Ground-state energy of a 1:1 mixture of point ions with Z = 1 and 8 in 3 dimensions

Classical point ions of the species P and Q, with charges Z = 1 and 8, fill space in the proportions 1:1. The pair energy is Z_i Z_j/r. A rigid background of charge density −1 neutralizes them, so a formula unit takes the volume 9. Bound E₀, the infimum of the energy per formula unit PQ over all periodic arrangements, with any cell.

Bounds are rounded outwards (lower ones down, upper ones up). Gaps and other differences come from the printed bounds.

Spread each charge over a ball of radius a. That can only lower the repulsions, and the smeared system's field energy is nonnegative. Undoing the self-energy and the change in the background's attraction leaves −3Z²/(5a) − 2πZa²/5 per particle (Onsager, Lieb and Narnhofer). With one radius for all, the best volume is ΣZ²/ΣZ = 65/9, so a = 1.199 and E₀ ≥ −48.79 (bounds use the unrounded a). It's better to let each cover just the background that it neutralizes, which gives −0.9Z²/a:
species | a | bound per particle | number
P | 0.62035 | −1.45080 | 1
Q | 1.2407 | −46.42537 | 1
The sum is E₀ ≥ −47.877.

Neutral crystals can coexist as thick slabs, and their energies add. The table gives Ewald energies per particle. It has the pure crystals and the best compounds tried (overall or for this composition), whose free parameters are tuned within a range.
formula | structure type | if unmixed | change | value, at most
P | bcc | – | – | −1.44423
Q | bcc | – | – | −46.21538
PQ | rock salt | −23.82981 | −0.054 | −23.88391
PQ | NiAs (c/a = 1.63) | −23.82981 | −0.052 | −23.88212
PQ | CsCl | −23.82981 | 0.12 | −23.70761
P₂Q | AlB₂ (c/a = 0.98) | −16.36795 | −0.040 | −16.40793
P₆Q | CaB₆ | −7.84011 | −0.0090 | −7.84908
P₁₃Q | NaZn₁₃ | −4.64217 | −0.0039 | −4.64603
The lowest combination with the right composition is PQ, with E ≤ −47.7678. Here PQ is Fm-3m with a = 3.302, P at (0, 0, 0), Q at (1/2, 1/2, 1/2). This state is 0.1092 above the better smearing bound. Overlaps account (from unrounded values) for 14.9% (P–Q) and 5.3% (Q–Q), and field energy for the rest.

More generally, replace each pair energy by a smooth h_ij(r) that is no larger. If the matrix of Fourier transforms ĥ_ij(k) is positive semidefinite, the sum of h over all pairs and self-pairs is a sum of squares over k, so keeping k = 0 alone gives E₀ ≥ [Σ n_i n_j ∫(h_ij − v_ij)/9 − Σ n_i h_ii(0)]/2, where n = 1, 1 and v_ij is the true pair energy. A semidefinite program takes h_ij as a Gaussian-smoothed pair energy plus a polynomial in r² times a Gaussian, and interval arithmetic verifies it. Its dual is the relaxed optimum, a set of neighbour shells (uncertified, and counted only above 0.02 neighbours) that no crystal need have. The uniform balls aren't among these functions, which is why a low degree can do worse. The table has the nearest shell of each kind of pair. Gaps are relative to the size of the upper bound.
method | P around P | Q around P | Q around Q | lower bound | gap | seconds (per Gaussian width)
one radius | – | – | – | −48.79 | 2.1% | –
own radii | – | – | – | −47.877 | 0.23% | –
degree 3 | 7.12 at 1.29 | 6.55 at 1.82 | 13.6 at 2.35 | −48.035 | 0.56% | 0.3
degree 7 | 0.89 at 1.16 | 6.73 at 1.73 | 11.6 at 2.31 | −47.8358 | 0.14% | 0.5
degree 15 | 0.5 at 1.11 | 6.57 at 1.71 | 11.4 at 2.31 | −47.8159 | 0.10% | 1.1
degree 25 | 0.49 at 1.11 | 6.57 at 1.71 | 11.4 at 2.31 | −47.8152 | 0.099% | 2.3
So −47.8152 ≤ E₀ ≤ −47.7678. For comparison, PQ has 12 P around P at 2.33, 6 Q around P at 1.65 and 12 Q around Q at 2.33.

Do the species mix? For one species with Z = 1 at density 1, the same method proves an energy ε of at least −1.448107 per particle. By scaling, a fully separated state, whatever its crystals, has E ≥ Σ n Z^(5/3) ε ≥ −47.7876, and the pure crystals above give E ≤ −47.6596. No trial state here is below −47.7876, so the bounds only show that mixing saves at most 0.1556 per formula unit.